Four neutrons in the 0i13/2 shell with a delta force: bounds on the ground state

Four neutrons occupy one j = 13/2 orbit, a finite basis of 14 states, as in the simplest model of ¹⁸⁶Pb on a ¹⁸²Pb core. In MeV,
H = −2 n₀ − 0.49 n₂ − 0.27 n₄ − 0.17 n₆ − 0.12 n₈ − 0.08 n₁₀ − 0.05 n₁₂,
where n_J counts the pairs of angular momentum J = 0, 2, …, 12. The pair energies are those of an attractive contact force, scaled and rounded. Bound E, the lowest of the 55 levels with any total spin I.

After allowing for any numerical error, bounds are rounded outwards (lower ones down, upper ones up), and the certificate's collected terms down. Gaps and percentages come from the printed numbers.

⟨H⟩ depends only on the mean n_J ≥ 0, so minimizing it under any conditions that every state obeys bounds E from below. There are 4·3/2 = 6 pairs, so E ≥ 6·(−2) = −12. That minimum has n₀ = 6.

The square of the rank-k multipole operator (k = 1, …, 13) can't be negative. Recoupled into pairs, it is G_k = 4 + 2 Σ R_k(J) n_J ≥ 0, with R_k(J) = −14{13/2 13/2 J; 13/2 13/2 k} (a 6j symbol). With v particles unpaired (the seniority), the quasi-spin Casimir gives n₀ = (4 − v)(12 − v)/28. The levels divide into 1 with v = 0, 6 with v = 2 and 48 with v = 4, so n₀ ≤ 12/7.

Of these 14 inequalities the minimum violates eight. Each step imposes the violated one that raises the bound most. Only the closest runners-up are named, and bounds come from the unrounded minima.
1. G₁₃ ≈ 4 − 2 n₀ − 1.3 n₂ − 0.4673 n₄ − 0.0885 n₆ − 0.008 n₈ − 0.0003 n₁₀ − 3×10⁻⁶ n₁₂ is −8 there. Imposing G₁₃ ≥ 0 gives E ≥ −4.4497, at n₀ ≈ 1.98 and n₈ ≈ 4.02. In its place, n₀ ≤ 12/7 would give −5.5286, G₃ (which was −8.0) would give −6.8131 and G₇ (which was −8.0) would give −7.1230.
2. Imposing n₀ ≤ 12/7 gives E ≥ −4.2079, at n₀ = 12/7, n₂ ≈ 0.158 and n₆ ≈ 4.13. In its place, G₁₁ (which was −1.3) would give −4.2710, G₁ (which was −2.1) would give −4.3745 and G₅ (which was −2.8) would give −4.3822.
3. G₁ = 4 − (390 n₀ + 366 n₂ + 310 n₄ + 222 n₆ + 102 n₈ − 50 n₁₀ − 234 n₁₂)/195 is −4.4 there. Imposing G₁ ≥ 0 gives E ≥ −4.0208, at n₀ = 12/7, n₂ ≈ 0.300, n₆ ≈ 2.05 and n₁₂ ≈ 1.94. In its place, G₁₁ (which was −2.7) would give −4.0924.
4. G₁₁ ≈ 4 − 2 n₀ + 0.6231 n₂ + 0.224 n₄ − 0.8221 n₆ − 0.3367 n₈ − 0.0335 n₁₀ − 0.0007 n₁₂ is −0.93 there. Imposing G₁₁ ≥ 0 gives E ≥ −4.0081, at n₀ = 12/7, n₂ ≈ 0.395, n₄ ≈ 0.0812, n₈ ≈ 2.48 and n₁₂ ≈ 1.33. In its place, G₅ (which was −1.0) would give −4.0113.
5. G₅ = 4 − (184756 n₀ + 39083 n₂ − 81415 n₄ − 2886 n₆ + 64614 n₈ − 60159 n₁₀ + 73931 n₁₂)/92378 is −2.32 there. Imposing G₅ ≥ 0 gives E ≥ −4.0068, at n₀ = 12/7, n₄ = 18/17, n₆ ≈ 0.834, n₈ ≈ 0.338, n₁₀ ≈ 0.241 and n₁₂ ≈ 1.81. In its place, G₉ (which was −0.65) would give −4.0068.
Now all 14 hold. For a certificate, subtract the conditions with rounded multipliers, collect terms, and give all 6 pairs the lowest coefficient:
H ≥ H − 0.27411 G₁₃ − 1.2484 (12/7 − n₀) − 0.036307 G₁ − 0.016587 G₁₁ − 0.0033639 G₅
≥ −3.46159 − 0.09087 n₀ − 0.07443 n₂ − 0.09087 n₄ − 0.09087 n₆ − 0.09087 n₈ − 0.09087 n₁₀ − 0.09087 n₁₂
≥ −3.46159 − 6·0.09087 ≥ −4.0069. The unrounded certificate, which isn't printed, proves the stronger −4.0068.
Leaving out one group at a time, the linear program falls to −5.5286 without the odd-rank G_k, and can spare seniority or the even-rank G_k.

Trial states in this sector bound E from above. The best vector in 55 determinants (8 ms), with n_J ≈ 1.71, 0.24, 0.43, 0.62, 0.81, 0.99, 1.19, gives E ≤ −4.0028. (The state of seniority 0 does as well, to four decimals.) The best vector's excess of 0.0041 MeV over −4.0069 comes from the certificate's terms (multiplier times value in the unrounded state), led by 0.01644·0.236 for n₂ (95%). The other 5% is rounding and smaller terms.

For O of the form a†a†a† (T1) or a†a†a (T2), the three-body terms of O†O + OO† ≥ 0 cancel, which leaves 34 matrix conditions on the n_J, of size ≤ 7. Step 5 violates 15, above all T2 at rank 7/2. That one implies −76 n₀ + 44 n₂ + 114 n₄ + 34 n₆ + 24 n₈ + 119 n₁₀ − 46 n₁₂ ≥ 0, where step 5 has −28, and this cut alone gives −4.0051. With all 34, a minimum (uncertified) has n_J ≈ 1.71, 0.24, 0.44, 0.62, 0.80, 0.99, 1.20.
conditions | E ≥ | gap | time
sum rules | −12.0000 | 260% | <1 ms
linear program | −4.0068 | 0.13% | 1 ms
+ T1 | −4.0068 | 0.13% | 10 ms
+ T2 | −4.0029 | 0.0033% | 50 ms
Gaps to the upper bound are shares of the 3.0758 MeV of binding below −0.9270, the mean energy of all states. So −4.0029 ≤ E ≤ −4.0028 MeV, with the lower bound from the T2 row, whose own certificate isn't printed.

For neighbouring particle numbers, the two lower bounds and the upper one are:
neutrons | levels | linear program | + T1, T2 | E ≤
2 | 7 | −2.00 | −2.00 | −1.99
3 | 21 | −2.28 | −2.23 | −2.00
4 | 55 | −4.01 | −4.01 | −4.00
5 | 102 | −4.31 | −4.23 | −4.00
6 | 151 | −6.03 | −6.01 | −6.00
The second difference E(3) + E(5) − 2E(4) is therefore between 1.54 and 2.02 MeV. So E(4) lies below the mean of its neighbours.